Bounds from closed walks for the Hubbard model on a chain with hexagons and six sites per cell at n = 1

Spin-½ electrons move on an infinite one-dimensional lattice with sites A, B, C, D, E and F in each cell. Each cell's bonds, with the far end's cell offset in brackets, are of three types:
  α: A–E, D–F, with t = 1
  β: B–E, B–F, B–A(1), D–B(1), with t = 1
  γ: B–C, with t = 0.5
Coordination numbers are 2 for A, D, E and F, 5 for B, and 1 for C.

  H = −Σ_bonds t T_ij + Σ_sites U d_i,

with T_ij = Σ_σ (c†_iσ c_jσ + h.c.), n_i = n_i↑ + n_i↓ and d_i = n_i↑ n_i↓. Here U = 16. There is n = 1 electron per site, and e is the ground-state energy per site. What do closed walks prove about e and ⟨d⟩?

Bounds are rounded outwards (lower ones down, upper ones up). Gaps come from the printed bounds, as does the percentage after “at least”, which is rounded down.

The Langer–Mattis bound. The lattice is bipartite, so averaging over particle–hole conjugation makes every ⟨n_iσ⟩ = ½. Then b_iσ = (2n_i,−σ − 1)c_iσ has {b, b†} = 1 and ⟨{c, b†}⟩ = 0, so c and b obey Pauli's principle as two orbitals would. Since d = (c†b + b†c)/4 + n_σ/2, H is quadratic in them apart from U/4 per site, and a level ε of the hopping matrix gives the block [[ε, 2], [2, 0]] for each spin. Filling the negative levels gives
  e ≥ 4 − avg √(ε² + 16),
where avg is the mean over that matrix's spectrum. The Fermi sea in a staggered magnetic field ±Δ has ⟨d_i⟩ = ¼ − m_i², m_i being its staggered shift of ⟨n_i↑⟩. With |U|m² ≥ 2Δm − Δ²/|U|,
  e ≤ 4 + Δ²/16 − avg √(ε² + Δ²).

At wave number k the levels solve ε⁶ − 6.25ε⁴ + (4 cos k)ε³ + 5.5ε² − (4 cos k)ε − 0.25 = 0. Let w count the walks of j steps to each site, weighted by the product of their t. Then Σw², averaged over the start, is M_2j = avg ε^2j.
  From A (and likewise D, E and F), by j:
    1: 1 on B(−1), E. Σw² = 2.
    2: 2 on A; 1 on D(−2), E(−1), F(−1), B; 0.5 on C(−1). Σw² = 8.25.
    3: 5.25 on B(−1); 3 on E; 2 on D(−1); 1 on F(−2), A(−1), F, A(1); 0.5 on C. Σw² = 44.8125.
    4: 8.25 on A; 7.25 on F(−1), B; 6.25 on D(−2), E(−1); 2.625 on C(−1); 2 on B(−2); 1 on D, E(1). Σw² ≈ 264.20.
    5: 29.3125 on B(−1); 15.5 on E; 14.5 on D(−1); 8.25 on F(−2), A(−1), F, A(1); 3.625 on C; 2 on D(−3), E(−2), B(1); 1 on C(−2). Σw² ≈ 1608.1.
  From B, by j:
    1: 1 on D(−1), E, F, A(1); 0.5 on C. Σw² = 4.25.
    2: 4.25 on B; 1 on F(−1), A, D, E(1). Σw² = 22.0625.
    3: 5.25 on D(−1), E, F, A(1); 2.125 on C; 2 on B(−1), B(1). Σw² ≈ 122.77.
    4: 22.0625 on B; 7.25 on F(−1), A, D, E(1); 2 on D(−2), E(−1), F(1), A(2); 1 on C(−1), C(1). Σw² ≈ 715.00.
  From C, by j:
    1: 0.5 on B. Σw² = 0.25.
    2: 0.5 on D(−1), E, F, A(1); 0.25 on C. Σw² = 1.0625.
    3: 2.125 on B; 0.5 on F(−1), A, D, E(1). Σw² = 5.515625.
    4: 2.625 on D(−1), E, F, A(1); 1.0625 on C; 1 on B(−1), B(1). Σw² = 7857/256.
Carried on to j = 6, this gives M_2 = (4 × 2 + 4.25 + 0.25)/6 = 25/12, M_4 = (4 × 8.25 + 22.0625 + 1.0625)/6 = 449/48, M_6 = 9841/192, M_8 = 76907/256, M_10 ≈ 1818.0 and M_12 ≈ 11221. Numbers marked ≈ are rounded from exact fractions, which the later steps use.

In x = ε², the square root has negative even derivatives and positive odd ones. So Gauss's quadrature overestimates its mean, and Radau's, with an extra node at x = 0, underestimates it.
  One Gauss node, at M_2: e ≥ 4 − √(25/12 + 16) ≥ −0.2525.
  One Radau node, at M_4/M_2 = 4.49 with weight M_2²/M_4 = 625/1347, and Δ = 7.9: 4 + 3.900625 − (722/1347) × 7.9 − (625/1347)√(4.49 + 62.41) gives e ≤ −0.1289.
More nodes are zeros of the orthogonal polynomials P_(j+1) = εP_j − a_j P_(j−1), with a_j = 25/12, 361/150, 16659/9025, ≈1.2581, ≈1.9958, ≈1.9234. An equation with ≈ has rounded coefficients, and the nodes solve the exact one. Each sum is of weight × square root, and its bound is certified from unrounded values.
  Gauss, to M_6: 1444x² − 9149x + 5553 = 0 at 0.67991 and 5.65596; 0.71796 × 4.08410 + 0.28204 × 4.65360 ≈ 4.24472, so e ≥ −0.2448.
  Radau, to M_8, Δ = 7.9: 22212x² − 168677x + 210889 = 0 at 1.57827 and 6.01569; 0.31890 × 7.90000 + 0.45385 × 7.99927 + 0.22725 × 8.27198 ≈ 8.02959, so e ≤ −0.1289.
  Gauss, to M_10: x³ − 9.5898x² + 22.14x − 7.675 ≈ 0 at 0.41959, 2.93247 and 6.23772; 0.58423 × 4.05211 + 0.22851 × 4.35115 + 0.18726 × 4.71569 ≈ 4.24471, so e ≥ −0.2448.
  Radau, to M_12, Δ = 7.9: x³ − 11.513x² + 36.746x − 25.937 ≈ 0 at 0.98245, 4.11469 and 6.41606; 0.22453 × 7.90000 + 0.46344 × 7.96194 + 0.16249 × 8.15627 + 0.14954 × 8.29615 ≈ 8.02959, so e ≤ −0.1289.
Walks of 16, 24 or 32 steps give −0.2448 ≤ e ≤ −0.1289, in <0.1 s. By Radau's rule the lower formula is at most −0.2447.

Anderson's bound instead spreads one cell of H − μN over equivalent terms of an operator h on the sites B0 C0 D0 F0 A1 E1, numbered from 1, and takes its lowest level over all particle numbers. Sites are named by position, so B1 is site B of cell 1. The best weights, at μ = 8.03, round to
  h = −2(T_34 + T_56)/2 − 4(T_14 + T_15)/2 − 0.5 T_12 − 0.03(d_3 + d_6)/2 + 64.03(d_4 + d_5)/2 + 16 d_1 + 16 d_2 − 0.05(n_3 + n_6)/2 − 32.07(n_4 + n_5)/2 − 8.03 n_1 − 8.03 n_2.
With 0, 1, 2, … electrons the lowest levels are about 0.00, −16.99, −33.16, −41.65, −49.25, −49.44, −49.510, −49.505, −49.38, −41.84, −33.41, −17.29, −0.36. The proved minimum gives e ≥ [−49.5105 + 8.03 × 6]/6 ≥ −0.2218.
Below, U varies, and the best bounds' gap is relative to |upper bound|.
U | Langer–Mattis | cluster | upper bound | gap
4 | −0.6520 | −0.7273 | −0.4593 | 42%
8 | −0.4291 | −0.4282 | −0.2510 | 71%
16 | −0.2448 | −0.2218 | −0.1289 | 72%
32 | −0.1281 | −0.1118 | −0.0649 | 72%
64 | −0.0649 | −0.0561 | −0.0325 | 73%
The cluster is better at U = 8, 16, 32 and 64. At large U the two formulas tend to −(25/6)/|U| and −(25/12)/|U|.

At U = 16, a matrix-product state of bond dimension 100 improves the upper bound to −0.1641, so at least 30% of the gap between the two 32-step bounds lies on the upper side. Thus −0.2218 ≤ e ≤ −0.1641. The lower bound comes from the cluster, as worked above. Since e is concave in U with slope ⟨d⟩, the chord to U = 32 gives ⟨d⟩ ≥ (−0.1118 + 0.1641)/16 ≥ 0.003, and that to U = 8 gives ⟨d⟩ ≤ (−0.1641 + 0.4282)/8 ≤ 0.034. Uncertified, the lower formula's slope is 0.014, and the best trial state has 0.010.